⁹⁵Rh in the f5/2–p3/2–p1/2–g9/2 shell model with a surface delta force

⁹⁵Rh is modelled as 17 protons outside an inert ⁷⁸Ni core, in the finite basis of the orbits 0f5/2, 1p3/2, 1p1/2 and 0g9/2 at ε = 0, 1.1, 2.5 and 4 MeV. They interact only through the surface delta force −4πA δ(Ω₁₂), with all radial integrals set to 1 and A = 0.2 MeV. Bound the ground-state energy E, the lowest of 2,293 levels.

Bounds are rounded outwards (lower ones down, upper ones up). Gaps come from the printed numbers, and each set of other percentages is rounded to sum to 100%, counting any unlisted rest.

Some diagonal elements of the interaction V, in MeV:
p3/2–p3/2, J = 0, 2: −0.40, −0.08
p3/2–p1/2, J = 1, 2: 0, −0.16
p3/2–g9/2, J = 3…6: −0.38, 0, −0.12, 0
p1/2–p1/2, J = 0: −0.20
p1/2–g9/2, J = 4, 5: 0, −0.18
g9/2–g9/2, J = 0, 2, 4, 6, 8: −1.00, −0.24, −0.13, −0.07, −0.04
Between J = 0 pairs in f5/2, p3/2, p1/2, g9/2, V ≈ [−0.60, −0.49, −0.35, −0.77; −0.49, −0.40, −0.28, −0.63; −0.35, −0.28, −0.20, −0.45; −0.77, −0.63, −0.45, −1.00].

Average over all determinants of (f5/2)⁶ (p3/2)⁴ (p1/2)² (g9/2)⁵. Pair counts times means of the unrounded V are 15·(−0.1200) for f5/2–f5/2, 24·(−0.1000) for f5/2–p3/2, 12·(−0.1000) for f5/2–p1/2, 30·(−0.1000) for f5/2–g9/2, 6·(−0.1333) for p3/2–p3/2, 8·(−0.1000) for p3/2–p1/2, 20·(−0.1000) for p3/2–g9/2, 1·(−0.2000) for p1/2–p1/2, 10·(−0.1000) for p1/2–g9/2 and 10·(−0.1111) for g9/2–g9/2. With Σε = 29.4, this centroid gives E ≤ 15.09.

H is the sum over 136 pairs of V + (ε₁ + ε₂)/16, whose lowest eigenvalues are at least −1.941 (J = 0⁺), −0.732 (J = 2⁺), −0.288 (J = 4⁺) and −0.124 (J = 3⁻). So E ≥ 136·(−1.941) ≥ −263.98. By Sasaki's bound one pair state holds at most (17 − 1)/2 = 8 pairs, so filling the multiplets gives E ≥ 8·(−1.941) + 40·(−0.732) + 72·(−0.288) + 16·(−0.124) ≥ −67.53.

Minimizing ⟨H⟩ over two-body density matrices that obey necessary conditions gives a lower bound. Coupled to good angular momentum, the matrix has 65 entries. D, Q and G require ⟨O†O⟩ ≥ 0 for O = aa, a†a† and a†a, and T1 and T2 require ⟨O†O + OO†⟩ ≥ 0 for a†a†a† and a†a†a, in blocks labelled by the rank and parity of O. Where a row's optimum clearly violates a block not yet imposed, one is named.
conditions | blocks, largest size | E ≥ | gap | violated eigenvalue | time
D | 13, 6 | −263.98 | 23351% | G(1⁺): −15 | 20 ms
DQ | 26, 6 | 0.04 | 1165% | G(1⁺): −1.1 | 40 ms
DG | 29, 9 | 12.88 | 86% | Q(0⁺): −0.10 | 70 ms
DQG | 42, 9 | 13.24 | 55% | T2(3/2⁺): −0.12 | 90 ms
+T1 | 63, 16 | 13.24 | 55% | T2(3/2⁺): −0.037 | 0.2 s
+T2 | 88, 50 | 13.26 | 54% | – | 1 s
From above, Hartree–Fock (0.3 s) gives 14.79 and diagonalization in the better parity sector (1,129 states, 0.2 s) gives 13.90. So 13.26 ≤ E ≤ 13.90 MeV, with the lower bound from the +T2 row, whose own certificate isn't printed. Gaps to that upper bound are shares of 1.19 MeV, the trial state's gain below the centroid.

In the trial state, the DQG certificate's squares make up its gap of 0.66 MeV (G 97%, Q 3%). Of its 16 G blocks, these matter most. Listed, from unrounded values, are the lowest eigenvalue at the DQ optimum, the MeV lost if the block is dropped, its squares' value in the trial state, and the main transitions in its leading square.
block | eigenvalue | loss | value | transitions
(1⁺) | −1.13 | 0.080 | 0.18 | 43% p3/2→f5/2, 24% f5/2→p3/2, 15% f5/2→f5/2
(3⁺) | −1.13 | 0.029 | 0.20 | 40% p1/2→f5/2, 27% f5/2→f5/2, 15% p3/2→f5/2
(3⁻) | −0.57 | 0.015 | 0.01 | 59% g9/2→p3/2, 39% g9/2→f5/2
(2⁻) | −0.47 | 0.014 | 0.01 | 98% g9/2→f5/2
(5⁻) | −0.76 | 0.010 | 0.01 | 65% g9/2→f5/2, 18% g9/2→p1/2, 14% g9/2→p3/2
(4⁻) | −0.76 | 0.0092 | 0.02 | 45% g9/2→p1/2, 27% g9/2→f5/2, 24% g9/2→p3/2

The orbits' occupations (uncertified), and the number of pairs in the fullest J = 0 state, with I the total spin:
optimum | f5/2 | p3/2 | p1/2 | g9/2 | pairs | ⟨I²⟩
DQ | 5.55 | 3.58 | 1.65 | 6.22 | 10.38 | −297.8
DQG | 5.95 | 3.95 | 1.92 | 5.18 | 1.91 | 0.0
+T1 | 5.95 | 3.95 | 1.92 | 5.18 | 1.90 | 0.0
+T2 | 5.95 | 3.95 | 1.93 | 5.17 | 1.90 | 0.04
Hartree–Fock | 6.00 | 4.00 | 2.00 | 5.00 | 1.00 | 22.8
diagonalization | 5.97 | 3.96 | 1.95 | 5.12 | 1.38 | 24.8
The +T2 optimum is still no state, as an odd number of nucleons has ⟨I²⟩ ≥ 3/4.

Neighbouring nuclei, with the same H, have these two lower bounds and upper bound:
nucleus | DQG | +T2 | E ≤
⁹³Tc | 8.52 | 8.58 | 9.23
⁹⁴Ru | 10.87 | 10.91 | 10.94
⁹⁵Rh | 13.24 | 13.26 | 13.90
⁹⁶Pd | 15.61 | 15.63 | 15.64
⁹⁷Ag | 18.00 | 18.00 | 18.63
Removing a proton from ⁹⁵Rh changes E by −2.99 to −2.32 MeV. E(⁹⁴Ru) + E(⁹⁶Pd) − 2E(⁹⁵Rh) is between −1.26 and 0.06, which leaves its sign open.